Order of two Bloch levels at Γ in a base-centred orthorhombic lattice with space group Aea2

A particle in the infinite continuum has H = −∇² + V, with

V = 1.5 C₁ + C₂ + 0.8 C₃
C₁ = cos x cos y cos z
C₂ = sin x sin 2y
C₃ = sin 2z

The coordinates are the phases bᵢ·r of the conventional cell's reciprocal basis, so ∇² = ∂x² + 0.75∂y² + 1.25∂z², with energies in units of ħ²b₁²/2m. Reciprocal vectors G = (h, j, l) have integer entries with j + l even, and |G|² = h² + 0.75j² + 1.25l².

At Bloch vector k = (0, 0, 0), sector A is even under (x, y, z) → (−x + π, y + π, z), and odd under (x + π, −y + π, z). Sector B is even under (−x, −y, z), and odd under (−x + π, y + π, z). Bound their lowest levels, E_A and E_B, and Δ = E_B − E_A.

Bounds are rounded outwards (lower ones down, upper ones up). Percentages, and bounds on Δ for this V, come from the printed numbers.

Term by term V ≥ −(1.5×1 + 1×1 + 0.8×1) = −3.3, and subdividing the cell proves V ≥ v = −2.13.

Sector A has symmetrized waves of kinetic energy 1, 3, 3, …, of which nine are needed.

function | kinetic energy t | mean square
f₁ = sin x | 1 | 1/2
f₂ = cos x sin y cos z | 3 | 1/8
f₃ = sin 2y | 3 | 1/2
f₄ = sin 2x cos y cos z | 6 | 1/8
f₅ = sin x sin 2z | 6 | 1/4
f₆ = cos 2x sin 2y | 7 | 1/4
f₇ = sin 2y sin 2z | 8 | 1/4
f₈ = cos x sin 3y cos z | 9 | 1/8
f₉ = sin x cos 4y | 13 | 1/4

C₁f₁ = (1/2) f₄
C₂f₁ = (1/2) f₃ − (1/2) f₆
C₃f₁ = f₅
Vf₁ = 0.5 f₃ + 0.75 f₄ + 0.8 f₅ − 0.5 f₆
C₁f₃ = (1/2) f₂ + (1/2) f₈
C₂f₃ = (1/2) f₁ − (1/2) f₉
C₃f₃ = f₇
Vf₃ = 0.5 f₁ + 0.75 f₂ + 0.8 f₇ + 0.75 f₈ − 0.5 f₉

So f₁ has energy θ = 1, and squared couplings (after normalization) w₃ = 0.5² = 0.25, w₄ = 0.75²/4 = 0.140625, w₅ = 0.8²/2 = 0.32 and w₆ = 0.5²/2 = 0.125. Orthogonal to f₁ and f₃, H ≥ t + v ≥ 3 − 2.13 = 0.87. So E = 0.665 is a lower bound if the Schur complement of H − E on f₁ and f₃ is nonnegative. Each other function lowers that by at most the product of its couplings over t + v − E, which leaves 1/2 × [[a, b], [b, c]], with
a = 0.335 − 0.460625/3.205 − 0.125/4.205 ≥ 0.1615
c = 2.335 − 0.140625/0.205 − 0.32/5.205 − 0.140625/6.205 − 0.125/10.205 ≥ 1.5526
b = 0.5
As a > 0 and ac ≥ b², E_A ≥ 0.665. From above, f₁ + u f₃ has energy (1 + u + 3 u²)/(1 + u²), and u = −0.24 gives E_A ≤ 0.882.

Sector B starts at t = 1, 2, 2, …, of which twelve are needed.

function | t | mean square
g₁ = cos x | 1 | 1/2
g₂ = cos y cos z | 2 | 1/4
g₃ = cos y sin z | 2 | 1/4
g₄ = sin x sin y cos z | 3 | 1/8
g₅ = cos x cos 2y | 4 | 1/4
g₆ = cos 2x cos y cos z | 6 | 1/8
g₇ = cos x cos 2z | 6 | 1/4
g₈ = cos x sin 2z | 6 | 1/4
g₉ = sin 2x sin 2y | 7 | 1/4
g₁₀ = sin x sin 3y cos z | 9 | 1/8
g₁₁ = cos x cos 2y cos 2z | 9 | 1/8
g₁₂ = cos y sin 3z | 12 | 1/4

C₁g₁ = (1/2) g₂ + (1/2) g₆
C₂g₁ = (1/2) g₉
C₃g₁ = g₈
Vg₁ = 0.75 g₂ + 0.75 g₆ + 0.8 g₈ + 0.5 g₉
C₁g₂ = (1/4) g₁ + (1/4) g₅ + (1/4) g₇ + (1/4) g₁₁
C₂g₂ = (1/2) g₄ + (1/2) g₁₀
C₃g₂ = (1/2) g₃ + (1/2) g₁₂
Vg₂ = 0.375 g₁ + 0.4 g₃ + 0.5 g₄ + 0.375 g₅ + 0.375 g₇ + 0.5 g₁₀ + 0.375 g₁₁ + 0.4 g₁₂

Here θ = 1, and w₂ = 0.75²/2 = 0.28125, w₆ = 0.75²/4 = 0.140625, w₈ = 0.8²/2 = 0.32 and w₉ = 0.5²/2 = 0.125. Keeping g₁ and g₂, with E = −0.23 below 2 − 2.13:
a = 1.23 − 0.460625/4.1 − 0.125/5.1 ≥ 1.093
c = 1.115 − 0.08/0.1 − 0.0625/1.1 − 0.0703125/2.1 − 0.0703125/4.1 − (25/256)/7.1 − 0.08/10.1 ≥ 0.185
b = 0.375
As a > 0 and ac ≥ b², E_B ≥ −0.23. From above, g₁ + u g₂ has energy (1 + 0.75 u + u²)/(1 + 0.5 u²), and u = −0.61 gives E_B ≤ 0.78.

So far −1.112 ≤ Δ ≤ 0.115, which leaves the order open. Now let P project on a sector's n functions of least kinetic energy, listed above or not. Ritz's upper bound ignores the rest. Schur's lower bound keeps the couplings to them, but lowers V to −2.13 among them. Aronszajn's lowers W = V + 2.13 ≥ 0 to WP(PWP)⁻¹PW, and also bounds the second level, which Temple's inequality needs.

sector | n | Ritz (upper) | Schur | Aronszajn | Temple | (upper − best lower)/splitting | time
A | 1 | 1.00 | 0.35 | 0.44 | no bound | 369% | 4 ms
A | 4 | 0.88 | 0.70 | 0.72 | 0.28 | 106% | 4 ms
A | 9 | 0.793 | 0.755 | 0.757 | 0.685 | 24% | 4 ms
A | 25 | 0.7686 | 0.7670 | 0.7670 | 0.7580 | 1.1% | 6 ms
A | 57 | 0.767292 | 0.767280 | 0.767281 | 0.767156 | 0.0073% | 11 ms
A | 127 | 0.76728178 | 0.76728174 | 0.76728174 | 0.76728113 | 2.6×10⁻⁵% | 32 ms
B | 1 | 1.00 | −0.36 | −0.24 | no bound | 818% | 4 ms
B | 3 | 0.75 | 0.47 | 0.52 | −8.20 | 152% | 4 ms
B | 10 | 0.644 | 0.605 | 0.607 | 0.416 | 24% | 4 ms
B | 27 | 0.61632 | 0.61561 | 0.61563 | 0.60624 | 0.46% | 6 ms
B | 61 | 0.615725 | 0.615710 | 0.615711 | 0.615397 | 0.0092% | 12 ms
B | 141 | 0.61571204 | 0.61571200 | 0.61571199 | 0.61571067 | 2.6×10⁻⁵% | 38 ms

Hence −0.15156978 ≤ Δ ≤ −0.15156970, and B is lower. Among all the levels at this k (uncertified), E_A is band 3 and E_B is band 2.

First-order perturbation theory gives Δ = 0, missing the splitting. Second order gives 1 − 0.25/2 − 0.460625/5 − 0.125/6 ≈ 0.7620 for A, which is provably too low, by about 3.5% of |Δ|. For B it gives 1 − 0.28125/1 − 0.460625/5 − 0.125/6 ≈ 0.6058, which is provably too low, by about 6.5% of |Δ|.

With λV in place of V, the two unrounded second-order sums predict Δ ≈ −0.1563 λ².

λ | predicted | certified Δ
−1 | −0.156 | [−0.152, −0.151]
0.25 | −0.00977 | [−0.00980, −0.00979]
0.5 | −0.0391 | [−0.0394, −0.0393]
1 | −0.156 | [−0.152, −0.151]
2 | −0.625 | [−0.454, −0.453]
4 | −2.50 | [−0.850, −0.849]